Ising three-leg ladder, with J₁, J₂, J₃, J₄, J₅ and h

Each cell of an infinite three-leg ladder has spins a, b and c, each ±1. A prime marks a spin of the previous cell. The energy is the sum over cells of w = J₁(ab + bc) + J₂(aa′ + cc′) + J₃bb′ + J₄(ab′ + bc′) + J₅(ba′ + cb′) − h(a + b + c). Bound the least energy per cell, E₀, over all sequences, for (J₁, J₂, J₃, J₄, J₅, h) = (2, −1, 2, −2, 2, 1), (−3, 5, −4, 3, −2, 5) and (2, 2, 2, 3, −4, 1).

A sequence is a walk v → v′ on 8 states, the last cell, and w(x) is the cost of appending x. For any function u, u(v′) − u(v) telescopes, so E₀ ≥ min [w + u(v′) − u(v)] over all steps. Any cycle's mean cost is an upper bound, and the best u reaches the minimum mean cycle.

For (2, −1, 2, −2, 2, 1), no step is cheaper than appending −++ to −−+, so E₀ ≥ −2 − 2 − 4 − 4 − 1 = −13. Howard's policy iteration chooses one step p from each state, at first the cheapest. It keeps the best cycle, reroutes the states that miss it, and solves u(v) = w − (cycle mean) + u(v′) along p. The next round takes the steps of least w + u(v′). The table gives each round's p, after rerouting, and its u.

v | w(+++) | w(++−) | w(+−+) | w(+−−) | w(−++) | w(−+−) | w(−−+) | w(−−−) | p₁ | u₁ | p₂ | u₂ | p₃ | u₃
+++ | 1 | −3 | −9 | −5 | 5 | 1 | 3 | 7 | +−+ | 2 | +−+ | 2 | +−+ | 3
++− | 7 | −1 | −11 | −11 | 11 | 3 | 1 | 1 | +−+ | 0 | +−+ | 0 | +−− | 0
+−+ | −3 | 1 | −5 | 7 | −7 | −3 | −1 | 11 | −++ | 10/3 | −++ | 10/3 | −++ | 4
+−− | 3 | 3 | −7 | 1 | −1 | −1 | −3 | 5 | +−+ | 4 | −−+ | 2 | −−+ | 3
−++ | −1 | −5 | −3 | 1 | −1 | −5 | 5 | 9 | ++− | 8/3 | ++− | 8/3 | ++− | 3
−+− | 5 | −3 | −5 | −5 | 5 | −3 | 3 | 3 | +−+ | 6 | ++− | 14/3 | ++− | 5
−−+ | −5 | −1 | 1 | 13 | −13 | −9 | 1 | 13 | −++ | −8/3 | −++ | −8/3 | −++ | −2
−−− | 1 | 1 | −1 | 7 | −7 | −7 | −1 | 7 | −++ | 10/3 | −++ | 10/3 | −++ | 4

Gaps are relative to the full range of the energy per cell, from the minimum to the maximum mean cycle, 16.
Round 1: repeating (+−+ −++ ++−) gives E₀ ≤ −23/3. The worst step, +−− → −−+, gives E₀ ≥ −3 − 8/3 − 4 = −29/3, a gap of 13%.
Round 2: repeating (+−+ −++ ++−) gives E₀ ≤ −23/3. The worst step, ++− → +−−, gives E₀ ≥ −11 + 2 = −9, a gap of 8.3%.
Round 3: repeating (+−− −−+ −++ ++−) gives E₀ ≤ −8. Take u = u₃. Then no excess Δ = w + u(v′) − u(v) + 8 is negative:

v | u | Δ(+++) | Δ(++−) | Δ(+−+) | Δ(+−−) | Δ(−++) | Δ(−+−) | Δ(−−+) | Δ(−−−)
+++ | 3 | 9 | 2 | 0 | 3 | 13 | 11 | 6 | 16
++− | 0 | 18 | 7 | 1 | 0 | 22 | 16 | 7 | 13
+−+ | 4 | 4 | 5 | 3 | 14 | 0 | 6 | 1 | 19
+−− | 3 | 11 | 8 | 2 | 9 | 7 | 9 | 0 | 14
−++ | 3 | 7 | 0 | 6 | 9 | 7 | 5 | 8 | 18
−+− | 5 | 11 | 0 | 2 | 1 | 11 | 5 | 4 | 10
−−+ | −2 | 8 | 9 | 15 | 26 | 0 | 6 | 9 | 27
−−− | 4 | 8 | 5 | 7 | 14 | 0 | 2 | 1 | 15

Δ vanishes along −++ → ++− → +−− → −−+ → −++, which repeats (++− +−− −−+ −++), so E₀ = 2J₄ − 2J₅ = −8. No other cycle ties. A cheapest fault, …(++− +−− −−+ −++) ++− +−+ −++ (++− +−− −−+ −++)…, pays 1 on ++− → +−+. Now vary h ≥ 0 alone. As E₀ is concave, certificates at the crossings and limits (not shown) prove the whole table.

a ground state | E₀ | range
(++− +−− −−+ −++) | −8 | 0 ≤ h ≤ 4/3
(++− +−+ −++) | (−20 − 3h)/3 | 4/3 ≤ h ≤ 8/3
(+++ +−+) | −4 − 2h | 8/3 ≤ h ≤ 8
(+++) | 4 − 3h | h ≥ 8

For (−3, 5, −4, 3, −2, 5), no step is cheaper than appending +++ to −+−, so E₀ ≥ −6 − 10 − 4 − 15 = −35.

v | w(+++) | w(++−) | w(+−+) | w(+−−) | w(−++) | w(−+−) | w(−−+) | w(−−−) | p₁ | u₁ | p₂ | u₂
+++ | −13 | −3 | 15 | 13 | −13 | −3 | 3 | 1 | +++ | 0 | −+− | 0
++− | −29 | 1 | 11 | 29 | −29 | 1 | −1 | 17 | +++ | −16 | +++ | −10
+−+ | −7 | −5 | 5 | −5 | 5 | 7 | 5 | −5 | +++ | 6 | ++− | 4
+−− | −23 | −1 | 1 | 11 | −11 | 11 | 1 | 11 | +++ | −10 | +++ | −4
−++ | −19 | −9 | 1 | −1 | 1 | 11 | 9 | 7 | +++ | −6 | ++− | 0
−+− | −35 | −5 | −3 | 15 | −15 | 15 | 5 | 23 | +++ | −22 | +++ | −16
−−+ | −13 | −11 | −9 | −19 | 19 | 21 | 11 | 1 | +−− | −16 | +−− | −4
−−− | −29 | −7 | −13 | −3 | 3 | 25 | 7 | 17 | +++ | −16 | +++ | −10

Gaps are relative to the full range, 43.
Round 1: repeating (+++) gives E₀ ≤ −13. A worst step, +−+ → ++−, gives E₀ ≥ −5 − 16 − 6 = −27, a gap of 33%.
Round 2: repeating (−+− +++) gives E₀ ≤ −19. Take u = u₂. Then no excess Δ = w + u(v′) − u(v) + 19 is negative:

v | u | Δ(+++) | Δ(++−) | Δ(+−+) | Δ(+−−) | Δ(−++) | Δ(−+−) | Δ(−−+) | Δ(−−−)
+++ | 0 | 6 | 6 | 38 | 28 | 6 | 0 | 18 | 10
++− | −10 | 0 | 20 | 44 | 54 | 0 | 14 | 24 | 36
+−+ | 4 | 8 | 0 | 24 | 6 | 20 | 6 | 16 | 0
+−− | −4 | 0 | 12 | 28 | 30 | 12 | 18 | 20 | 24
−++ | 0 | 0 | 0 | 24 | 14 | 20 | 14 | 24 | 16
−+− | −16 | 0 | 20 | 36 | 46 | 20 | 34 | 36 | 48
−−+ | −4 | 10 | 2 | 18 | 0 | 42 | 28 | 30 | 14
−−− | −10 | 0 | 12 | 20 | 22 | 32 | 38 | 32 | 36

Δ vanishes along −+− → +++ → −+−, which repeats (+++ −+−), so E₀ = J₃ − 2J₂ − h = −19. The only other such cycle, (++− −++), shares no state with it, so there is no residual entropy. Now vary h ≥ 0 alone.

a ground state | E₀ | range
(+++ −+−) | −14 − h | 0 ≤ h ≤ 8
(+++) | 2 − 3h | h ≥ 8

For (2, 2, 2, 3, −4, 1), no step is cheaper than appending −++ to ++−, so E₀ ≥ −4 + 2 − 6 − 8 − 1 = −17.

v | w(+++) | w(++−) | w(+−+) | w(+−−) | w(−++) | w(−+−) | w(−−+) | w(−−−) | p₁ | u₁ | p₂ | u₂
+++ | 5 | 7 | −3 | 7 | −7 | −5 | −7 | 3 | −++ | 10 | −−+ | 8
++− | −5 | 5 | −1 | 17 | −17 | −7 | −5 | 13 | −++ | 0 | −++ | 0
+−+ | 3 | −11 | 3 | −3 | 3 | −11 | 11 | 5 | ++− | 10/3 | ++− | 10/3
+−− | −7 | −13 | 5 | 7 | −7 | −13 | 13 | 15 | ++− | 4/3 | ++− | 4/3
−++ | 9 | 11 | −15 | −5 | 5 | 7 | −11 | −1 | +−+ | 8/3 | +−+ | 8/3
−+− | −1 | 9 | −13 | 5 | −5 | 5 | −9 | 9 | +−+ | 14/3 | +−+ | 14/3
−−+ | 7 | −7 | −9 | −15 | 15 | 1 | 7 | 1 | +−− | 2/3 | +−− | 2/3
−−− | −3 | −9 | −7 | −5 | 5 | −1 | 9 | 11 | ++− | 16/3 | ++− | 16/3

Gaps are relative to the full range, 85/3.
Round 1: repeating (−++ +−+ ++−) gives E₀ ≤ −43/3. The worst step, +++ → −−+, gives E₀ ≥ −7 + 2/3 − 10 = −49/3, a gap of 7.1%.
Round 2: repeating (−++ +−+ ++−) gives E₀ ≤ −43/3. Take u = u₂. Then no excess Δ = w + u(v′) − u(v) + 43/3 is negative:

v | u | Δ(+++) | Δ(++−) | Δ(+−+) | Δ(+−−) | Δ(−++) | Δ(−+−) | Δ(−−+) | Δ(−−−)
+++ | 8 | 58/3 | 40/3 | 20/3 | 44/3 | 2 | 6 | 0 | 44/3
++− | 0 | 52/3 | 58/3 | 50/3 | 98/3 | 0 | 12 | 10 | 98/3
+−+ | 10/3 | 22 | 0 | 52/3 | 28/3 | 50/3 | 14/3 | 68/3 | 64/3
+−− | 4/3 | 14 | 0 | 64/3 | 64/3 | 26/3 | 14/3 | 80/3 | 100/3
−++ | 8/3 | 86/3 | 68/3 | 0 | 8 | 58/3 | 70/3 | 4/3 | 16
−+− | 14/3 | 50/3 | 56/3 | 0 | 16 | 22/3 | 58/3 | 4/3 | 24
−−+ | 2/3 | 86/3 | 20/3 | 8 | 0 | 94/3 | 58/3 | 64/3 | 20
−−− | 16/3 | 14 | 0 | 16/3 | 16/3 | 50/3 | 38/3 | 56/3 | 76/3

Δ vanishes along +−+ → ++− → −++ → +−+, which repeats (++− −++ +−+), so E₀ = (6J₅ − 2J₁ − 2J₂ − J₃ − 2J₄ − 3h)/3 = −43/3. No other cycle ties. A cheapest fault, …(++− −++ +−+) ++− −++ −−+ +−− ++− −++ +−+ (++− −++ +−+)…, pays 4/3 on −++ → −−+. Now vary h ≥ 0 alone.

a ground state | E₀ | range
(++− −++ −−+ +−−) | −14 | 0 ≤ h ≤ 2/3
(++− −++ +−+) | (−40 − 3h)/3 | 2/3 ≤ h ≤ 32/3
(+++) | 8 − 3h | h ≥ 32/3